A lower bound from overlapping impurity models for the dianion of 1,8-diphenyloctatetraene in the Hubbard model

The neutral parent is C₂₀H₁₈, with the SMILES C(C=CC=Cc1ccccc1)=CC=Cc1ccccc1. Its 20 carbons, numbered in that order, have one π orbital each, and the 21 bonds are 1–2–…–11, 12–13–…–20, 1–12, 6–11 and 15–20. The Hamiltonian is H = −t Σ hᵢⱼ + U Σ nᵢ↑nᵢ↓, where hᵢⱼ = Σσ (c†ᵢσ cⱼσ + h.c.) hops along a bond. Here t = 1 and U = 2, so energies are in units of t.

We bound E₀, the lowest energy of this finite lattice model with 22 π electrons, by writing H as small impurity models plus free electrons.

Bounds are rounded outwards (lower ones down, upper ones up). Gaps and their percentages come from the printed numbers.

The Hückel levels are ±2.164, ±2.152, ±1.857, ±1.600, ±1.356, ±1.105, ±1 (twice), ±0.741 and ±0.260, so 22 free electrons close a shell below a gap of 0.481. The best determinant found gives −13.790 and a matrix-product state of bond dimension 320 gives E₀ ≤ −15.039. The difference, 1.249, serves as the correlation energy.

Let P be the spin-summed density matrix of free electrons at a temperature τ. For τ = 0.5, the best of seven tried for single atoms, the chemical potential is 0.30 and the occupations, each rounded from its full value, are 1.99 (×2), 1.97, 1.96, 1.93, 1.89, 1.86 (×2), 1.78, 1.51, 1.04, 0.58, 0.39 (×2), 0.33, 0.22, 0.14, 0.08 and 0.05 (×2). In P, atom i is tied to just one other orbital, its bath fᵢ ∝ Σ Pᵢⱼcⱼ over j ≠ i. Since 2n↑n↓ = (n − 1)² + (n − 1), we take from H, for each atom, the two-orbital piece (nᵢ − 1)² − vΣσ(c†ᵢσfᵢσ + h.c.) + a(nᵢ − 1) + b(Σσ f†ᵢσfᵢσ − 1), with fᵢ normalized. What remains has no interaction, and the lowest energies of all the parts add up to a lower bound, although the fᵢ overlap. A piece's lowest energy is taken over all electron numbers. Below, fᵢ is row i of 100P, rounded and without its smallest entries, for the first of the equivalent atoms; v, a and b are tuned; and the slack is the piece's mean in the symmetry-averaged trial state less its bound.

atoms | fᵢ ∝ | v | a | b | energy ≥ | slack
1, 2 | 55c₂ + 55c₁₂ − 9c₁₄ − 8c₄ − 6c₃ − 6c₁₃ | 0.44 | −0.65 | −0.31 | −0.5318 | 0.075
3, 12 | 55c₂ + 55c₄ − 9c₁₂ − 7c₆ − 6c₁ − 6c₅ | 0.49 | −0.7 | −0.35 | −0.6214 | 0.062
4, 13 | 56c₅ + 55c₃ − 8c₁ − 8c₇ − 8c₁₁ − 6c₂ − 4c₆ + 3c₉ | 0.42 | −0.64 | −0.29 | −0.4982 | 0.076
5, 14 | 56c₄ + 48c₆ − 9c₂ − 6c₃ − 6c₈ − 6c₁₀ − 5c₇ − 5c₁₁ + 4c₉ | 0.48 | −0.78 | −0.34 | −0.6160 | 0.058
6, 15 | 50c₇ + 50c₁₁ + 48c₅ − 15c₉ − 7c₃ − 4c₄ − 3c₈ − 3c₁₀ | 0.59 | −0.67 | −0.47 | −0.7885 | 0.066
7, 11, 16, 20 | 57c₈ + 50c₆ − 16c₁₀ − 8c₄ − 5c₅ − 4c₉ | 0.47 | −0.61 | −0.35 | −0.5782 | 0.061
8, 10, 17, 19 | 57c₇ + 56c₉ − 16c₁₁ − 6c₅ − 4c₁₀ − 3c₆ | 0.61 | −0.57 | −0.41 | −0.8229 | 0.046
9, 18 | 56c₈ + 56c₁₀ − 15c₆ + 4c₅ − 4c₇ − 4c₁₁ + 3c₄ | 0.47 | −0.59 | −0.35 | −0.5746 | 0.059

The 20 pieces add up to at least −12.8654. H's one-body matrix less theirs has eigenvalues e = −0.025, 0.079, 0.276, 0.562, 0.748, 0.860, 0.907, 0.932, 0.933, 0.934, 0.935 (twice), 0.937 (twice), 1.124, 1.333, 1.581, 1.844, 2.090 and 2.117, and the remainder is Σ e(n − 1) over those orbitals, plus (U/2)(22 − 20) = 2. With 22 electrons Σ e(n − 1) is at least −5.757, so E₀ ≥ 2 − 5.757 − 12.8654 = −16.6224. The 20 pieces' slacks add up to 1.220, which is 77% of the 1.5834 between this and the upper bound. The pieces take so much hopping that the gap at the Fermi level shrinks from 0.481 to almost nothing in the remainder.

With P unrounded, τ sets how far the baths reach. A piece can also be a bond with its baths (orthogonalized to it and each other), any one-body terms and tuned shares of U. Each bound is found and verified in about 0.2 s for atoms and 0.7 s for bonds, and gaps are shares of the correlation energy.

τ | neighbours' share of Σ Pᵢⱼ², i ≠ j | E₀ ≥ from 20 atoms | gap | E₀ ≥ from 21 bonds | gap
0.1 | 85% | −17.286 | 180% | −16.015 | 78%
0.2 | 89% | −16.896 | 149% | −15.928 | 71%
0.3 | 91% | −16.807 | 142% | −15.834 | 64%
0.5 | 96% | −16.612 | 126% | −15.726 | 55%
0.7 | 98% | −16.646 | 129% | −15.740 | 56%
1 | 99% | −16.808 | 142% | −15.846 | 65%
2 | 99.9% | −17.088 | 164% | −16.007 | 78%

At τ = 0.5, the 24 connected triples with their baths (up to six orbitals, 26 s) give E₀ ≥ −15.310, a gap of 22%. Without baths, the bounds and gaps are −21.952 (553%) for atoms, −19.893 (389%) for bonds, −17.177 (171%) for triples and −16.223 (95%) for connected sets of four. At best, −15.310 ≤ E₀ ≤ −15.039. At other U, the best of those temperatures give:

U | best determinant | E₀ ≤ | τ | E₀ ≥ from atoms | gap | τ | E₀ ≥ from bonds | gap
0.5 | −22.906 | −22.985 | 0.1 | −23.207 | 281% | 0.1 | −23.064 | 100%
1 | −19.865 | −20.180 | 0.3 | −20.810 | 200% | 0.1 | −20.425 | 78%
4 | −3.504 | −6.513 | 1 | −9.774 | 108% | 1 | −7.960 | 48%
8 | 8.758 | 5.857 | 2 | 0.833 | 173% | 1 | 3.449 | 83%